A moment bootstrap for the Kondo–Heisenberg model on the square lattice at n = 1

Spin-½ electrons move on an infinite two-dimensional lattice. Each site i also has a localized spin ½, labelled i′. The bond vectors, in the lattice basis, are (1,0), (0,1). Each site has four bonds.

  H = Σ_bonds [−t T_ij + J′ S_i′·S_j′] + Σ_sites J_K S_i·S_i′,

with T_ij = Σ_σ (c†_iσ c_jσ + h.c.), q_i = n_i − 1 and S_i the spin at i. Here t = 1, J′ = 1 and J_K = −2. There is n = 1 electron per site, and e is the ground-state energy per site. Which families of operators raise the lower bound on e most?

Bounds on e are rounded outwards (lower ones down, upper ones up). Gaps and percentages come from the rounded bounds.

For any operators O_a, the matrix ⟨O_a† O_b⟩ is positive semidefinite. The expectation values (moments) of a ground state averaged over the symmetries of H, particle–hole included, obey this. So the least energy of all symmetric moments that do, and that have the given density, is a lower bound, which a sum of squares certifies. Sites are named by position, so 10 is the site at (1,0). The equation of motion
  [c↑(11), H] = −[c↑(01) + c↑(10) + c↑(12) + c↑(21)] − (S(11′)·σ c(11))↑
suggests which O to try, with σ the Pauli matrices.

Positive density matrices on single bonds, kept throughout, give e ≥ −5.5536. At that optimum the amplitudes g = ⟨c†_i↑ c_j↑⟩ around the unprimed orbital of a site have Σg² = 4 × 0.4962² ≈ 0.985, above Pauli's limit ⟨n↑⟩(1 − ⟨n↑⟩) = 0.500 × 0.500 ≈ 0.250. Operators are taken from windows: those of radius 0 to 2, counted in bonds, around the sites 00 01 10 hold 3, 10 and 21 sites. Taking as O every c_i and c†_i in the largest window gives −3.4273. That optimum has Σg² = 4 × 0.2134² ≈ 0.182. The orbital is empty, spin up, spin down or doubly occupied with probabilities 0.026, 0.474, 0.474 and 0.026, for which Cauchy–Schwarz allows 0.474(√0.026 + √0.026)² ≈ 0.049, so no state has these moments. Adding b_iσ = (2n_i,−σ − 1)c_iσ and S_i′ c_i gives −3.2983. With windows of radius 0, 1 and 2 this bound is −4.3930, −3.3723 and −3.2983.

Upper bounds come from trial states. Uncorrelated sites, filled at random so as to minimize just the on-site terms, have energy −0.5. A Fermi sea among frozen local spins (hardly any net spin) gives e ≤ −2.2600. Separate strips holding 4/5 of the bonds, in matrix-product states of bond dimension 120, give e ≤ −2.0269. A gap is the distance from a lower bound to −2.2600, relative to the energy −0.5 + 2.2600 = 1.7600 gained over the uncorrelated sites.

Each round now tries every remaining family and keeps the best. One-site operators fill the window of radius 2, and the others that of radius 1, which has 12 bonds. Here a pair i, j is a bond; l is two bonds from i. Adjoints and all spin components are included, and an index may be primed. A ground state also has ⟨[H, O]⟩ = 0, which is tried for number-conserving O of low degree whose equation needs no new moments. Each entry is the rise of the rounded lower bound, in percent of the distance 1.0383 from −3.2983 to the upper bound, and 0 stands for anything under 0.05.
family | new moments at first | round 1 | round 2 | round 3
{n_i, n_i², S_i S_i′, S_i, c†_i c_j} | 197 | 2.3 | 9.5 | kept
{c_i c_i, c_i c_j} | 35 | 0 | 0 | 0.1
q_i c_j | 56 | 0.1 | 0 | 0.2
S_i c_j | 214 | 8.8 | 1.0 | 1.4
c†_i c_j c_j | 56 | 0 | 0 | 0.1
S_i S_j | 306 | 59.0 | kept | kept
q_i q_j | 13 | 0 | 0 | 0
{c†_i b_j, b†_i b_j} | 156 | 0 | 0 | 0.2
S_i b_j | 214 | 1.3 | 0.1 | 0.1
S_i c_l | 420 | 0.2 | 1.0 | 2.7
⟨[H, O]⟩ = 0 | 0 | no equations | no equations | 0
Once S_i S_j is in, the gain from {n_i, n_i², S_i S_i′, S_i, c†_i c_j} grows from 2.3% to 9.5%. Once {n_i, n_i², S_i S_i′, S_i, c†_i c_j} is in, the gain from S_i c_l grows from 1.0% to 2.7%. Most of what S_i c_j offered in round 1 is also supplied by S_i S_j. Most of what S_i b_j offered in round 1 is also supplied by S_i S_j.

In the ladder each row adds to those above it. The last columns are some uncertified means at one optimum. Sums and limits use their unrounded values.
added | moments | largest matrix | seconds for this solve alone | lower bound | gap | S_i·S_i′ | T_ij | S_i′·S_j′ | Σg² | its Cauchy–Schwarz limit
bonds only | 25 | 10 | <0.1 | −5.5536 | 187% | 0.050 | 1.985 | −0.742 | 0.985 | 0.250
c_i | 30 | 21 | <0.1 | −3.4273 | 66% | 0.173 | 0.854 | −0.687 | 0.182 | 0.049
{b_i, S_i′ c_i} | 66 | 63 | <0.1 | −3.2983 | 59% | 0.081 | 0.840 | −0.729 | 0.176 | 0.248
S_i S_j | 372 | 63 | 0.3 | −2.6857 | 24% | 0.134 | 0.805 | −0.403 | 0.162 | 0.244
{n_i, n_i², S_i S_i′, S_i, c†_i c_j} | 867 | 136 | 3 | −2.5872 | 19% | 0.127 | 0.812 | −0.354 | 0.165 | 0.245
S_i c_l | 1219 | 136 | 3 | −2.5589 | 17% | 0.110 | 0.821 | −0.349 | 0.169 | 0.246
A spin with four neighbours has Σ_j S_i·S_j ≥ −1.5. In the row '{b_i, S_i′ c_i}', the unprimed orbital of a site holds a spin with probability 0.544, which allows −0.816, yet the sum is −1.547. The later rows respect this to 0.01 on that orbital.

From the bound −2.5589 after round 3, leaving out S_i S_j costs 0.6483; c_i costs 0.5707; {b_i, S_i′ c_i} costs 0.1212; {n_i, n_i², S_i S_i′, S_i, c†_i c_j} costs 0.1162; S_i c_l costs 0.0283.

The gap 0.2989 of the best bound splits among the terms of H by the difference of their uncertified means:
term | coefficient per site | mean in the bound | in the best trial state | part of the gap
S_i·S_i′ | −2 | 0.1098 | 0.1095 | 0.001
T_ij | −2 | 0.8210 | 0.7705 | 0.101
S_i′·S_j′ | 2 | −0.3486 | −0.2500 | 0.197

Result: −2.5589 ≤ e ≤ −2.2600, a gap of 17%.